Klein–Gordon levels of a pion bound to a hollow Sn nucleus, from both sides

In the continuum in three dimensions (ħ = c = 1, unit mass), (E − V)²ψ = (1 − ∇²)ψ with V = −0.365/3.3 for r < 3.3 and −0.365/r beyond. This models a fixed nucleus with Z = 50, with rounded parameters and no other forces, and mc² is taken as 139.6 MeV. Bound the lowest positive E for ℓ = 0, ℓ = 1 and ℓ = 2. Errors are relative to the binding energy 1 − E.

Bounds are rounded outwards (lower ones down, upper ones up). Errors come from the printed numbers.

In each sector, and for any φ(r), completing a square gives 1 − ∇² ≥ M = 1 + φ′ + (2ℓ + 2)φ/r − φ². A solution needs (E − V)² ≥ M somewhere, and V ≤ 0, so E ≥ inf L with L = V + √M. From above, a trial energy E < 1 is at or above the level once ⟨(E − V)²⟩ ≥ 1 + ⟨p²⟩ in some state, so any reduced radial function u gives E ≤ ⟨V⟩ + √(1 + ⟨p²⟩ − ⟨V²⟩ + ⟨V⟩²). From a simple start, and with coefficients from convex optimization, each step adds the term that does best and can be rounded and proved in interval arithmetic, with near ties going to the shorter formula. A few of the others, picked by rank, are compared with it, using unrounded and uncertified optima. The tables give L at a few radii, the lower bound's error, and the time to round and prove it. Errors are measured from the middle of a validated node count's interval.

Take ℓ = 0. As V ≥ −0.365/r, N = ½ + √(0.25 − 0.133225) ≈ 0.841724 gives E ≥ N/√(N² + 0.133225) ≥ 0.9174 (87%).
1. With φ = 0.3, M = 0.6/r + 0.91 and L ≥ 0.9342, tightest at r ≈ 3.3.
2. Adding r e^(−r) removes 80% of the error. That gain would be 77% as large with r/(100 + r²) and 25% with r/√(100 + r²). With φ = 0.27 − 0.546r e^(−r), M = 0.54/r + 0.9271 − 1.638e^(−r) + 0.84084r e^(−r) − 0.298116r²e^(−2r) and L ≥ 0.9515, tightest at r ≈ 0.86, 3.3 and 6.4.
A node count gives 0.9558419 < E < 0.9558420.
step | L(1) | L(3.1) | L(5.6) | L(9.2) | L(20) | error | time
1 | 1.1182 | 0.9399 | 0.9434 | 0.9479 | 0.9513 | 49% | 10 ms
2 | 0.9541 | 0.9567 | 0.9521 | 0.9535 | 0.9585 | 9.8% | 80 ms
u = r e^(−0.22r) has ⟨p²⟩ = 0.0484, ⟨V⟩ ≈ −0.06591 and ⟨V²⟩ ≈ 0.00521, so the root is about 1.02349 and E ≤ 0.9576 (4.0%). u = r e^(−0.286√(r² + 16)) has ⟨p²⟩ ≈ 0.0511154, ⟨V⟩ ≈ −0.0689512 and ⟨V²⟩ ≈ 0.0055206, so the root is about 1.0248654 and E ≤ 0.955915 (0.17%). The Schrödinger level, near 0.956523 with its rest mass, is too high by about 1.5%.

Take ℓ = 1. As V ≥ −0.365/r, N = ½ + √(2.25 − 0.133225) ≈ 1.95491 gives E ≥ N/√(N² + 0.133225) ≥ 0.98301 (1.7%).
1. With φ = 0.1893, M = 0.7572/r + 0.96416551 and L ≥ 0.9819, tightest at r ≈ 3.3 and ∞.
2. Adding r/(4 + r²) removes 79% of the error. That gain would be 99.6% as large with r/(0.5 + r). With φ = 0.183 + 0.05r/(4 + r²), M = 0.732/r + 0.966511 + 0.25/(4 + r²) − 0.0183r/(4 + r²) − 0.1025r²/(4 + r²)² and L ≥ 0.98301, tightest at r ≈ 3.3 and 11.
A node count gives 0.98329880 < E < 0.98329881.
step | L(4) | L(7.6) | L(13) | L(20) | L(30) | error | time
1 | 0.9827 | 0.9834 | 0.9831 | 0.9828 | 0.9825 | 8.4% | 20 ms
2 | 0.98311 | 0.98303 | 0.98302 | 0.98304 | 0.98306 | 1.7% | 70 ms
u = r² e^(−0.18r) has ⟨p²⟩ = 0.0324, ⟨V⟩ ≈ −0.0325972 and ⟨V²⟩ ≈ 0.0013602, so the root is about 1.0159244 and E ≤ 0.983328 (0.17%). u = r² e^(−0.187√(r² + 6.25)) has ⟨p²⟩ ≈ 0.03298193, ⟨V⟩ ≈ −0.03291194 and ⟨V²⟩ ≈ 0.00137027, so the root is about 1.01621595 and E ≤ 0.9833041 (0.032%).

Take ℓ = 2. As V ≥ −0.365/r, N = ½ + √(6.25 − 0.133225) ≈ 2.973211 gives E ≥ N/√(N² + 0.133225) ≥ 0.99254875 (0.0071%).
1. With φ = 0.1274, M = 0.7644/r + 0.98376924 and L ≥ 0.99184, tightest at r ≈ 3.3 and ∞.
2. Adding r/(1 + r²) removes 99.7% of the error. That gain would be 99.6% as large with r/(1 + r). With φ = 0.1218 + 0.02831r/(1 + r²), M = 0.7308/r + 0.98516476 + 0.19817/(1 + r²) − 0.006896316r/(1 + r²) − 0.0574214561r²/(1 + r²)² and L ≥ 0.9925475, tightest at r ≈ 23.
3. Adding r/(25 + r²) removes 64% of the error. That gain would be 95% as large with r/√(400 + r²). With φ = 0.121849 + 0.0291r/(1 + r²) − 0.0023r/(25 + r²), φ′ + 6φ/r = 0.731094/r + 0.0291(7 + 5r²)/(1 + r²)² − 0.0115(35 + r²)/(25 + r²)² and L ≥ 0.99254864, tightest at r ≈ 23.
A node count gives 0.9925492804 < E < 0.9925492805.
step | L(9) | L(18) | L(27) | L(39) | L(60) | error | time
1 | 0.99323 | 0.99276 | 0.99250 | 0.99232 | 0.99217 | 9.5% | 20 ms
2 | 0.9925625 | 0.9925482 | 0.9925477 | 0.9925487 | 0.9925502 | 0.024% | 0.1 s
3 | 0.99255144 | 0.99254867 | 0.99254864 | 0.99254866 | 0.99254866 | 0.0086% | 0.2 s
u = r³ e^(−0.12r) has ⟨p²⟩ = 9/625 = 0.0144, ⟨V⟩ ≈ −0.01459960 and ⟨V²⟩ ≈ 0.00025568, so the root is about 1.00715315 and E ≤ 0.9925536 (0.058%). u = r^2.98 e^(−0.122r) has ⟨p²⟩ ≈ 0.0150845908, ⟨V⟩ ≈ −0.0149424662 and ⟨V²⟩ ≈ 0.0002681786, so the root is about 1.0074917814 and E ≤ 0.992549316 (0.00048%).

Without the node counts, the best bounds above put the steps from one of these levels to the next between 3.78 and 4.44 MeV, and between 1.290 and 1.332 MeV.